Weighted clusters for the spin-1/2 Heisenberg model on a bond-depleted body-centred cubic lattice, J = (1, −0.5)

Spins 1/2 sit on an infinite body-centred cubic lattice with 1/4 of its bonds removed. Its 3D cell has two sites (A1, A2), and A2(0,0,1) is A2 shifted by (0,0,1) cells. Each cell's six bonds form two symmetry classes:
class 1, J₁ = 1: A1–A2, A1–A2(0,0,1), A1–A2(−1,−1,0), A1–A2(−1,−1,1) (making sheets)
class 2, J₂ = −0.5: A1–A1(1,0,0), A2–A2(0,1,0) (making chains)
H = Σ J Sᵢ·Sⱼ counts each bond once, with ħ = 1. Bound the ground-state energy per site, e.

Bounds are rounded outwards (lower ones down, upper ones up). Unless stated otherwise, gaps and percentages come from the printed numbers.

Let c₁, c₂ be the means of ⟨S·S⟩ over each class. Then e = 2c₁ − 0.5 c₂. Adding angular momenta shows −c₂ ≥ −1/4 on a bond and 4c₁ ≥ −3/2 on a four-arm star (A1, A2, A2(0,0,1), A2(−1,−1,0), A2(−1,−1,1)). Multiplying by 0.5 and 0.5 and summing gives e ≥ −0.8750.

Any state bounds e from above. These repeat a unit along the given cell vectors, perhaps with commuting or disjoint gates on top, so that interval arithmetic can evaluate them on the infinite lattice.
optimized unit | repeated by | e ≤
two unentangled spins | (1,0,0) (0,1,0) (0,0,1) | −0.625 + 10⁻⁶
two spins with 6 commuting gates exp(−iθSᶻSᶻ), one a bond, in local axes | (1,0,0) (0,1,0) (0,0,1) | −0.7375
one 14-site cluster | (2,−1,−1) (1,2,0) (1,0,1) | −0.7134
one 14-site cluster joined by three 4-site gates | (2,−1,−1) (1,2,0) (1,0,1) | −0.7445

For Anderson's cluster bound, spread one cell's total couplings, 4 for c₁ and −1 for c₂, over the matching terms in a cluster, to make an operator W. Averaged over its symmetry copies, ⟨W⟩ = 2e in the ground state, so e ≥ λ/2 for its lowest eigenvalue λ. The weights can be tuned, and other terms added with weights that cancel over equivalent places, since neither changes that average. These are six of 47 clusters tried with tuned weights, each the best trade-off of bound and simplicity in its size range, except V, picked as a weaker contrast:
I, a class-1 square with one of its 16 neighbours: A1, A2, A1(0,0,−1), A2(−1,−1,0), A2(−1,0,0)
II, a class-1 square with four of its 16 neighbours: A1, A2, A1(0,0,−1), A2(−1,−1,0), A2(−1,0,0), A2(0,−1,0), A2(0,1,0), A2(−1,−2,0)
III, A1 with its six neighbours and four further sites: A1, A1(1,0,0), A1(−1,0,0), A2, A2(0,0,1), A2(−1,−1,0), A2(−1,−1,1), A2(−1,0,0), A2(0,−1,0), A2(−1,0,1), A2(0,−1,1)
IV, a hexagon with seven of its 21 neighbours: A1, A2, A1(0,0,−1), A1(1,0,−1), A2(1,0,0), A1(1,0,0), A2(0,−1,0), A2(−1,−1,0), A2(1,1,0), A1(1,1,0), A1(1,1,−1), A1(2,1,0), A1(2,1,−1)
V, A1 with its six neighbours and six further sites: A1, A1(1,0,0), A1(−1,0,0), A1(2,0,0), A1(−2,0,0), A2, A2(0,0,1), A2(−1,−1,0), A2(−1,−1,1), A2(−1,0,0), A2(0,−1,0), A2(−1,0,1), A2(0,−1,1)
VI, a class-2 bond with eight of its ten neighbours and six further sites: A1, A1(1,0,0), A2, A2(0,−1,0), A2(0,0,1), A2(0,−1,1), A1(0,−1,0), A1(1,1,0), A2(1,0,0), A2(−1,−1,0), A2(1,0,1), A2(−1,−1,1), A1(0,0,1), A1(0,0,−1), A1(1,0,1), A1(1,0,−1)

The table has certified lower bounds on e, with the number of free weights in brackets. The gap is from a row's best bound to the best trial state's energy, relative to that energy's magnitude, 0.7445.
cluster | sites | bonds by class | equal weights | tuned weights | added pair terms | added four-site terms | gap | seconds
I | 5 | 4+1 | −1.0524 | −1.0466 (1) | none free | none free | 41% | <0.1
II | 8 | 4+4 | −1.0293 | −1.0293 (1) | −1.0293 (2) | none free | 38% | 0.2
III | 11 | 8+6 | −0.9462 | −0.8500 (2) | −0.8297 (4) | −0.8295 (12) | 11% | 0.4
IV | 13 | 14+6 | −0.8949 | −0.8450 (9) | −0.8137 (30) | not run | 9.3% | 3
V | 13 | 8+8 | −0.9491 | −0.8500 (3) | −0.8296 (8) | not run | 11% | 0.9
VI | 16 | 20+5 | −0.8950 | −0.8171 (6) | −0.8133 (19) | not run | 9.2% | 23
On VI, tuned weights close 52% of the gap from −0.8950 and added pair terms 2.5%.

Number the sites of VI from 1 to 16. Each row's terms share its weight evenly.
for | terms | equal weight | mean in a ground state of that W | tuned weight
c₁ | 1–3, 1–5, 2–4, 2–6 | 0.8 | −0.341 | 1.939
c₁ | 1–10, 1–12, 2–9, 2–11 | 0.8 | −0.346 | 1.941
c₁ | 3–8, 4–7, 5–8, 6–7 | 0.8 | −0.439 | 0.031
c₁ | 3–14, 4–16, 5–13, 6–15 | 0.8 | −0.359 | 0.026
c₁ | 9–16, 10–14, 11–15, 12–13 | 0.8 | −0.543 | 0.063
c₂ | 1–2 | −0.2 | 0.165 | −1.275
c₂ | 3–4, 5–6 | −0.4 | 0.170 | 0.248
c₂ | 13–15, 14–16 | −0.4 | 0.164 | 0.027
Equal weights let c₁ be −0.543 on 9–16 but −0.341 on the equivalent 1–3. Tuning gives these two terms the weights 0.016 and 0.48, and both means become −0.361 in a mixture of the tuned W's lowest states. For total Sᶻ = 0, 1, 2, 3, 4, W's lowest levels are −1.6341, −1.6340, −1.6320, −1.6237, −1.6142, and no other sector goes below the least of them. With these rounded weights, interval Cholesky factorization proves W ≥ −1.6341, so e ≥ −0.8171.

That optimum still tells apart operators that the lattice makes equivalent. Added terms equalize the sets (a), (b) and (c) in turn, each the best of up to four tried, using five of the 13 further free weights.
set | added terms | mean just before its turn | weight
(a) | S·S on 1–13, 1–14, 2–15, 2–16 | 0.242 | −1.06
(a) | S·S on 3–5, 4–6 | 0.249 | 0.59
(a) | S·S on 9–11, 10–12 | 0.249 | 0.47
(b) | S·S on 1–4, 1–6, 2–3, 2–5 | −0.204 | 0.08
(b) | S·S on 3–16, 4–14, 5–15, 6–13 | −0.203 | 0
(b) | S·S on 7–10, 7–12, 8–9, 8–11 | −0.258 | −0.08
(c) | S·S on 3–13, 4–15, 5–14, 6–16 | −0.340 | 0.05
(c) | S·S on 9–15, 10–13, 11–16, 12–14 | −0.364 | −0.05
The eight earlier weights are now 1.99, 1.89, 0.11, 0.05, −0.04, −1.2, 0, 0.2. With this rounding, W ≥ −1.6279, so e ≥ −0.8140, a gain of 0.0031. With unrounded weights, the three steps bring 51.8%, 37.7% and 10.5% of the gain. The table's −0.8133 comes from a separate certificate, with all 19 free weights tuned to seven decimals.

The best lower bound is the table's entry for VI with added pair terms, whose certificate isn't printed. So −0.8133 ≤ e ≤ −0.7445, which is 0.1195 to 0.1883 below the unentangled state's −0.625. Quantum Monte Carlo on 1200 sites at temperature 1/40 gives an uncertified −0.7536 ± 0.0002, 87% of the way from the lower bound to the upper.
uncertified mean | optimum of cluster VI | best trial state | difference × coefficient in e
c₁ | −0.3585 | −0.3242 | 0.0686
c₂ | 0.1924 | 0.1923 | 0.0001
The last column adds up to 0.0687, which differs from cluster VI's gap of 0.0688 owing to rounding.

Retuning cluster IV, without added terms, at other values of J₂ gives these bounds, beside its uncertified means:
J₂ | e ≥ | c₁ | c₂
−1.1 | −0.9771 | −0.36 | 0.23
−0.9 | −0.9322 | −0.37 | 0.22
−0.7 | −0.8882 | −0.37 | 0.22
−0.3 | −0.8032 | −0.37 | 0.20
−0.1 | −0.7643 | −0.37 | 0.18
0.3 | −0.8102 | −0.36 | −0.27
Used as a trial state at another J₂, the original ground state has energy e + (c₂)(J₂ + 0.5), which can't be below that row's bound. Since e ≤ −0.7445, J₂ = −0.1 gives c₂ ≥ (−0.7643 + 0.7445)/0.4 ≥ −0.050.